Replacing the long-range repulsion in a C₁₂H₁₂ hydrocarbon with one hexagon by a short-range lower bound

The molecule is C₁₂H₁₂, with the SMILES C=CC=CC=C1C=CC=CC1=C. Its 12 carbons, numbered in that order, have one π orbital each, and the 12 bonds are 1–2–…–12 and 6–11. The Hamiltonian is H = −t Σ hᵢⱼ + U Σ nᵢ↑nᵢ↓ + Σ Vᵢⱼ(nᵢ − 1)(nⱼ − 1), where hᵢⱼ = Σσ (c†ᵢσ cⱼσ + h.c.) hops along a bond. Here t = 2.4 eV and U = 11.26 eV. The geometry is idealized as flat, with bonds of 1.4 Å, regular rings, radial bonds from the rings and 120° angles in the chains; 1–2–3–4, 2–3–4–5, 3–4–5–6 and 4–5–6–11 are trans. The last sum has each pair of atoms once. At r Å apart, Vᵢⱼ is Ohno's form U/√(1 + (Ur/14.4)²) rounded to 0.01 eV, which at the shortest distances gives 7.59 eV at 1.40 Å, 5.25 eV at 2.425 Å and 4.68 eV at 2.80 Å.

E₀ is the lowest energy of this finite Pariser–Parr–Pople model with 12 π electrons. How much of the repulsion can a short-range model keep, while staying below it as an operator?

Bounds are rounded outwards (lower ones down, upper ones up), and the uniform repulsion W is rounded down. Errors come from the printed numbers.

Up to one-body terms the repulsion is ½Σᵢⱼ Vᵢⱼnᵢnⱼ, with Vᵢᵢ = U. Some of its rows are:
atom 1: 11.26, 7.59, 5.25, 3.67, 2.87, 2.31, 2.20, 1.82, 1.63, 1.67, 1.95, 1.92
atom 2: 7.59, 11.26, 7.59, 5.25, 3.67, 2.87, 2.77, 2.20, 1.92, 1.95, 2.31, 2.20
atom 3: 5.25, 7.59, 11.26, 7.59, 5.25, 3.67, 3.28, 2.51, 2.20, 2.31, 2.87, 2.77
atom 4: 3.67, 5.25, 7.59, 11.26, 7.59, 5.25, 4.68, 3.28, 2.77, 2.87, 3.67, 3.28
atom 5: 2.87, 3.67, 5.25, 7.59, 11.26, 7.59, 5.25, 3.67, 3.28, 3.67, 5.25, 4.68
atom 6: 2.31, 2.87, 3.67, 5.25, 7.59, 11.26, 7.59, 5.25, 4.68, 5.25, 7.59, 5.25

Put xᵢ = nᵢ − 1, so that Σxᵢ = 0; all eigenvalues below are on such neutral vectors. If V − W is positive semidefinite on them, dropping ½x·(V − W)x can only lower the energy. This is Onsager's argument, and it leaves the repulsion W and a one-body potential. The simpler model's ground state, tried in the full H, also gives an upper bound. A uniform on-site W can be as large as V's least eigenvalue, 1.691 eV, whose charge pattern is (0.0003, −0.005, 0.04, −0.14, 0.27, −0.54, 0.35, −0.27, 0.26, −0.30, 0.48, −0.16). With W = 1.69 eV, the dropped term's mean in H's numerical ground state is spread over V's eigenvectors as follows.

eigenvalue v | ⟨x²⟩ along it | ½(v − 1.69)⟨x²⟩
1.691 | 0.7644 | 0.0004
2.385 | 0.6424 | 0.223
2.566 | 0.5952 | 0.261
2.760 | 0.5598 | 0.299
3.335 | 0.5127 | 0.422
4.589 | 0.4154 | 0.602
5.358 | 0.2965 | 0.544
7.337 | 0.2099 | 0.593
11.178 | 0.1389 | 0.659
12.516 | 0.1316 | 0.712
22.707 | 0.0409 | 0.430

A small semidefinite program then chooses, for each of three ranges, a W that is positive semidefinite on neutral vectors and makes that mean nearly least, and V − W ⪰ 0 is checked exactly after rounding. The longest-ranged W is not shown. The table has each entry where some W isn't 0.

atom or pair | V | W on-site | W up to one bond
1 | 11.26 | 6.21 | 6.99
2 | 11.26 | 0.21 | 4.74
3 | 11.26 | 3.64 | 2.98
4 | 11.26 | 1.05 | 3.89
5 | 11.26 | 2.83 | 4.38
6 | 11.26 | 0.86 | 3.94
7 | 11.26 | 2.16 | 4.24
8 | 11.26 | 1.85 | 5.80
9 | 11.26 | 1.65 | 5.26
10 | 11.26 | 2.95 | 3.87
11 | 11.26 | 0.10 | 4.14
12 | 11.26 | 4.77 | 5.74
1–2 | 7.59 | 0 | 2.50
2–3 | 7.59 | 0 | 0.69
3–4 | 7.59 | 0 | 0.66
4–5 | 7.59 | 0 | 1.40
5–6 | 7.59 | 0 | 1.32
6–7 | 7.59 | 0 | 1.10
6–11 | 7.59 | 0 | 1.41
7–8 | 7.59 | 0 | 1.89
8–9 | 7.59 | 0 | 2.29
9–10 | 7.59 | 0 | 1.53
10–11 | 7.59 | 0 | 1.25
11–12 | 7.59 | 0 | 1.68

Each interacting model's energy is certified by Barta's inequality in Lieb's cone of spin-reflection-positive states, in about 4.8 s. The best determinant found, which breaks spin symmetry with |n↑ − n↓| up to 0.70, gives −24.079 eV, which is 1.613 eV above the last row's upper bound. Errors are measured from that bound, as shares of this correlation energy.

W | largest eigenvalue of V − W | dropped term's mean in H's state | Σ⟨nᵢ↑nᵢ↓⟩ in the simpler model | E₀ ≥ | E₀ ≤ | lower bound's error
none (Hartree) | 22.71 | 8.385 | 3.00 | −36.193 | −23.051 | 651%
uniform on-site | 21.02 | 4.745 | 2.65 | −31.417 | −24.316 | 355%
on-site | 20.40 | 3.706 | 2.46 | −30.090 | −24.747 | 273%
up to one bond | 15.55 | 1.652 | 2.34 | −27.529 | −25.453 | 114%
up to two bonds | 9.53 | 0.814 | 2.24 | −26.566 | −25.625 | 54%
all of V | 0.00 | 0.000 | 2.15 | −25.693 | −25.692 | –

Cutting V off in the fluctuations x, while keeping the one-body potential, isn't safe. Taking U alone or U and the bonds' Vᵢⱼ as W leaves least eigenvalues of −9.57 and −11.14 eV in V − W, and gives energies of about −14.726 and −34.716 eV, the first of which is above E₀.